Delsarte–Yudin and Cohn–Woo three-point bounds for 51 particles on the sphere S⁷ with the Riesz repulsion 1/r⁴

N = 51 classical particles lie on the unit sphere in ℝ⁸, and r is the chord between two. The energy E sums 1/r⁴ over all 1275 pairs, and E₀ is its minimum.

Bounds are rounded outwards (lower ones down, upper ones up). The percentages that pairs and triples leave or close come from the printed bounds, and shares of the slack are rounded so that they add up.

With t = x·y = 1 − r²/2, a pair has f(t) = 1/(2 − 2t)². The zonal polynomials of S⁷ are P₁ = t, P₂ = (8t² − 1)/7, P₃ = (10t³ − 3t)/7, P₄ = (40t⁴ − 20t² + 1)/21, P₅ = (56t⁵ − 40t³ + 5t)/21, … By the addition theorem, each structure factor S_k = 1 + (2/51) Σ_pairs P_k(t) is a sum of squares. For h = Σ c_k P_k,
E = 1300.5 c₀ − 25.5 h(1) + Σ_pairs (f − h) + 25.5 Σ_(k≥1) c_k S_k,
so E₀ ≥ 1300.5 c₀ − 25.5 h(1) if h ≤ f and c₁, c₂, … ≥ 0.

Where should h touch f? The uniform moments are ⟨t^j⟩ = 0, 1/8, 0, 3/80, 0, … If S₁ to S_m vanished, a particle's 50 partners would have Σ t^j = 51⟨t^j⟩ − 1 = −1, 43/8, −1, 73/80, −1, … up to j = m. Rule m, the Gauss or Radau quadrature for these sums, puts w partners at each root t of a polynomial. As f's derivatives are nonnegative, its Hermite interpolant there is an h ≤ f. Each has c_k ≥ 0, and proves E₀ ≥ 25.5 Σ w f. The last column is the rule's own 1 + Σ w P_(m+1)(t), which no real configuration can make negative. All entries are calculated from the unrounded t and w.
m | polynomial | t (w) | f(t) | lower bound | S_(m+1)
1 | 50t + 1 | −0.020 (50) | 0.2403 | 306 | −6.1
2 | (t + 1)(56t − 5) | −1 (5.02), 0.089 (44.98) | 0.06250, 0.3014 | 353.7 | −5.7
3 | 48t² + 8t − 5 | −5/12 (20.25), 1/4 (29.75) | 0.1246, 0.4444 | 401.49 | −0.35
4 | (t + 1)(50t² + 6t − 5) | −1 (0.33), −0.382 (21.25), 0.262 (28.42) | 0.06250, 0.1309, 0.4589 | 404.01 | 1.4
At m = 5, 10t³ + 40t² + 5t − 4 has a root outside (−1, 1). Rule 4 has S₆ = 2.3, S₇ = 0.15, S₈ = 0.82, S₉ = 0.92, S₁₀ = 1.5, and nothing negative up to k = 18, so by duality those degrees add nothing.

For an explicit h of degree 4, round the nodes to −1, −0.4, −0.4, 0.25, 0.25 (doubled where h is tangent). Calculated unrounded and shown to 5 decimals, f's divided differences are
order 0: 0.0625, 0.12755, 0.12755, 0.44444, 0.44444
order 1: 0.10842, 0.18222, 0.48753, 1.18519
order 2: 0.123, 0.46971, 1.07332
order 3: 0.27737, 0.92863
order 4: 0.521
h = 0.0625 + 0.10842(t + 1) + 0.123(t + 1)(t + 0.4) + 0.27737(t + 1)(t + 0.4)² + 0.521(t + 1)(t + 0.4)²(t − 0.25)
= 0.24366 + 0.50521t + 0.88798t² + 1.08493t³ + 0.521t⁴
= 0.37419 + 0.83069 P₁ + 1.00492 P₂ + 0.75945 P₃ + 0.27353 P₄.
Here f − h = (t + 1)(t + 0.4)²(t − 0.25)² f⁽⁵⁾(ξ)/120 ≥ 0, h(1) = 3.2428 and E₀ ≥ 403.9.

Could real particles follow rule 4? Call its shells A, B, C. The polynomials ℓ_a = Σ ℓ_ak P_k that are 1 on shell a and 0 on the others are 0.0321 + 0.1538 P₁ + 1.1218 P₂, 0.344 − 1.855 P₁ − 2.199 P₂, 0.624 + 1.7012 P₁ + 1.0772 P₂. Sums of their products would be uniform averages, so a pair in shell c, at t, would carry 51 Σ ℓ_ak ℓ_bk P_k(t)/n_k − ℓ_a(1)δ_bc − ℓ_b(1)δ_ac triangles with the other sides a and b, where n_k = 1, 8, 35 counts harmonics. The table uses the unrounded t and ℓ, and takes each triangle on one of its sides.
ab on c | Gram determinant | count
AA on A | −4 | −0.88
AB on A | −1.91 | 2.497
AC on A | −0.545 | −2.29
BB on A | −0.583 | −8.857
BC on A | −0.014 | 27.612
CC on A | −0.274 | 3.099
BB on B | 0.451 | 5.245
BC on B | 0.716 | 15.144
CC on B | 0.665 | 12.852
CC on C | 0.83 | 17.775
The count is negative for AA on A, AC on A and BB on A. The count is positive, although a negative determinant forbids the triangle, for AB on A, BC on A and CC on A.

For three distinct particles x, y, z let u = x·y, v = x·z, p = y·z − uv and q = (1 − u²)(1 − v²). The zonal polynomials of the azimuths about x become Q₀ = 1, Q₁ = p, Q₂ = (7p² − q)/6, Q₃ = (3p³ − pq)/2, Q₄ = (33p⁴ − 18p²q + q²)/16, Q₅ = (143p⁵ − 110p³q + 15pq²)/48, … Averaged over triples, M_k[i, j] = 49⟨u^i v^j Q_k⟩ + ⟨u^(i+j) (1 − u²)^k⟩ is positive semidefinite, by the same addition theorem, and the Gram determinant requires q ≥ p². A semidefinite program adds this up to total degree D, and interval arithmetic verifies its bound.
D | moments | nearest shells t (w) with w > 0.06, uncertified | lower bound | seconds
8 | 40 | −1 (0.2), −0.8 (0.3), −0.38 (21.1), 0.26 (28.3), 0.49 (0.1) | 404.44 | 0.3
10 | 66 | −1 (0.1), −0.81 (0.6), −0.39 (17.2), −0.24 (4.3), 0.27 (27.8) | 404.88 | 1.5
12 | 101 | …, −0.88 (0.1), −0.52 (6.3), −0.31 (15.7), 0.08 (1.2), 0.27 (26.6) | 405.18 | 5.8
14 | 146 | …, −0.58 (3.2), −0.36 (16.6), −0.14 (2.3), 0.18 (4.8), 0.28 (22.9) | 405.37 | 13
16 | 203 | …, −0.42 (7.3), −0.29 (11.4), 0.05 (1.1), 0.25 (20.1), 0.31 (6.8) | 405.42 | 36

The best of 1000 numerical descents has, numerically, 11 kinds of site, with t from −0.804 to 0.446. Its verified energy gives 405.42 ≤ E₀ ≤ 408.29. Random positions average 637.5, so the correlation energy (the amount that the upper bound saves) is 229.2. Pairs alone leave 1.9% of the correlation energy. Triples close 10.0% of that at D = 8, 20.3% at D = 10, 27.3% at D = 12, 31.8% at D = 14 and 32.9% at D = 16, leaving 1.3%.

At D = 10 the gain over pairs (uncertified) falls to 77% without M₀, 20% without M₁, 47% without M₂ and 35% without M₃. It stays above 95% without any one of q ≥ p², M₄ and M₅. At D = 16, S₁ to S₆ are 0, 0.00039, 0, 0.031, 1.6, 1.9 in the relaxed optimum (where 0 means under 10⁻⁴) and 6.0×10⁻⁶, 0.0025, 0.020, 0.096, 1.7, 1.6 in the trial. On the trial, the certificate's slack comes from M₃ (31%), penalized triangles (30%), M₂ (13%), M₄ (9%), M₁ (9%), M₀ (8%) and smaller terms (under 1%). No pair's slack can exceed the gap, so interval bounds on it show that a ground state has every r ≥ 0.46.